Is Seidl's plan optimal for three particles with a Gaussian repulsion?

On a continuous line, the unit cells from x = 0 to 11 have constant densities ρ = A 0.35, B 0.3, C 0.1, D 0.25, E 0.15, F 0.25, G 0.35, H 0.35, J 0.15, K 0.4, L 0.35. Pairs at distance d repel with w = exp(−d²/64). V is the least mean repulsion of any plan, a joint distribution of the 3 positions with density ρ.

Bounds on V are rounded outwards (lower ones down, upper ones up), and percentages come from the printed numbers. Numbers after “at least” are rounded down, and those after “within” up, as is the constant κ.

With ∫xρ = 17.45 and ∫x²ρ = 135.30, the mean d² of a pair is at most (135.30 − 304.5/3) = 33.8, which would need a fixed centre of mass. As w is falling and convex in d², V ≥ 1.769.

The running totals of ρ are 0.35, 0.65, 0.75, 1, 1.15, 1.4, 1.75, 2.1, 2.25, 2.65, 3. Seidl's plan puts particles where they reach t, t + 1 and t + 2, for t uniform in (0, 1), moving linearly through
t | positions | repulsion, at the unrounded positions
0 | 0, 4, 7.71 | 1.980
0.1 | 0.29, 4.67, 8 | 1.976
0.15 | 0.43, 5, 8.33 | 1.939
0.25 | 0.71, 5.4, 9 | 1.868
0.35 | 1, 5.8, 9.25 | 1.873
0.4 | 1.17, 6, 9.38 | 1.880
0.65 | 2, 6.71, 10 | 1.919
0.75 | 3, 7, 10.29 | 2.060
1 | 4, 7.71, 11 | 2.116
Integrating over t gives V ≤ 1.9628086. The plan would be optimal if w were convex in d, but w is concave below d ≈ 5.66. The tangent at d = 8.97 stays under w down to 0, and using it on that stretch makes w convex and gives V ≥ 1.7574231. The two differ because neighbours come within 3.29.

A plan on cell centres becomes a continuous one, with the same distances, when all particles slide together across their cells. This one gives V ≤ 1.9147:
probability | cells | d | repulsion, rounded
0.1 | AGK | 6, 9, 3 | 0.5698 + 0.2821 + 0.8688 = 1.7207
0.1 | AHH | 7, 7, 0 | 0.4650 + 0.4650 + 1.0000 = 1.9300
0.15 | AHJ | 7, 8, 1 | 0.4650 + 0.3679 + 0.9845 = 1.8174
0.05 | BFK | 4, 8, 4 | 0.7788 + 0.3679 + 0.7788 = 1.9255
0.25 | BGK | 5, 8, 3 | 0.6766 + 0.3679 + 0.8688 = 1.9133
0.1 | CFL | 3, 8, 5 | 0.8688 + 0.3679 + 0.6766 = 1.9133
0.15 | DEL | 1, 7, 6 | 0.9845 + 0.4650 + 0.5698 = 2.0193
0.1 | DFL | 2, 7, 5 | 0.9394 + 0.4650 + 0.6766 = 2.0810

For a lower bound, take any plan and round each coordinate up or down at random, independently and without bias, to a mesh of spacing h. That adds a variance of h²/6 on average, so if w″ ≤ κ the repulsion rises by at most κh²/6 for each pair, or κh²/2 in all. Here w″ peaks at d² = 96, and κ = 0.014 suffices. Whatever the plan, each cell's weight goes equally to its ends, giving node occupations m. So for any potential u on the nodes, the rounded plan costs at least the mesh bound, Σmu + min(repulsion − Σu), minimized over all their configurations. For h = 1, with an optimal u rounded:
x = 0, 1, 2, 3, 4, 5, 6, 7, 8, 9, 10, 11: m = 0.175, 0.325, 0.2, 0.175, 0.2, 0.2, 0.3, 0.35, 0.25, 0.275, 0.375, 0.175; u = 0, 0.1927, 0.3807, 0.5678, 0.7101, 0.7993, 0.8309, 0.7946, 0.713, 0.58, 0.4041, 0.2001
Rounded down, Σmu is 1.59169 and the minimum is 0.30972, with particles at 1, 6 and 9.

Finer meshes, with upper bounds from sliding plans across cells of side h (the best of which stands for V in gap/V), give
h | nodes | mesh bound | κh²/2, rounded up | V ≥ | V ≤ | gap/V | time
1 | 12 | 1.9014 | 0.0070 | 1.8944 | 1.9147 | 1.1% | 0.02 s
1/2 | 23 | 1.9060 | 0.0018 | 1.9042 | 1.9093 | 0.27% | 0.02 s
1/4 | 45 | 1.90709 | 0.00044 | 1.90665 | 1.90794 | 0.068% | 0.04 s
1/8 | 89 | 1.90736 | 0.00011 | 1.90725 | 1.90758 | 0.017% | 0.1 s
1/16 | 177 | 1.907439 | 0.000028 | 1.907411 | 1.907491 | 0.0042% | 0.6 s
1/32 | 353 | 1.9074564 | 0.0000069 | 1.9074495 | 1.9074695 | 0.0010% | 5 s

In the finest mesh plan, particles can coincide, and the centre of mass has variance 0.14, against 1.1 in Seidl's. A particle's mean distance to its nearest neighbour, by its cell, is (uncertified)
cell | A | B | C | D | E | F | G | H | J | K | L
Seidl's plan | 4.51 | 4.78 | 4.36 | 3.86 | 3.46 | 3.48 | 3.32 | 3.35 | 3.42 | 3.39 | 3.29
mesh plan | 6.71 | 4.78 | 3.10 | 1.28 | 0.80 | 2.83 | 2.94 | 0.71 | 1.28 | 3.08 | 5.49

The best of these bounds are 1.9074495 ≤ V ≤ 1.9074695, so Seidl's plan is too high by at least 2.9%. Changing the range in w = exp(−d²/s), and taking the better of the mesh h = 1/16 and the bounds from Seidl's plan:
s | V ≥ | V ≤ | Seidl's plan | which is
6.25 | 0.2131 | 0.2132 | 0.2132 | optimal, as the tangent at d = 2.81 leaves w unchanged at all its distances
25 | 1.1727 | 1.1729 | 1.1858 | too high by at least 1.0%
169 | 2.4871 | 2.4872 | 2.5238 | too high by at least 1.4%
576 | 2.8325 | 2.8326 | 2.8469 | too high by at least 0.50%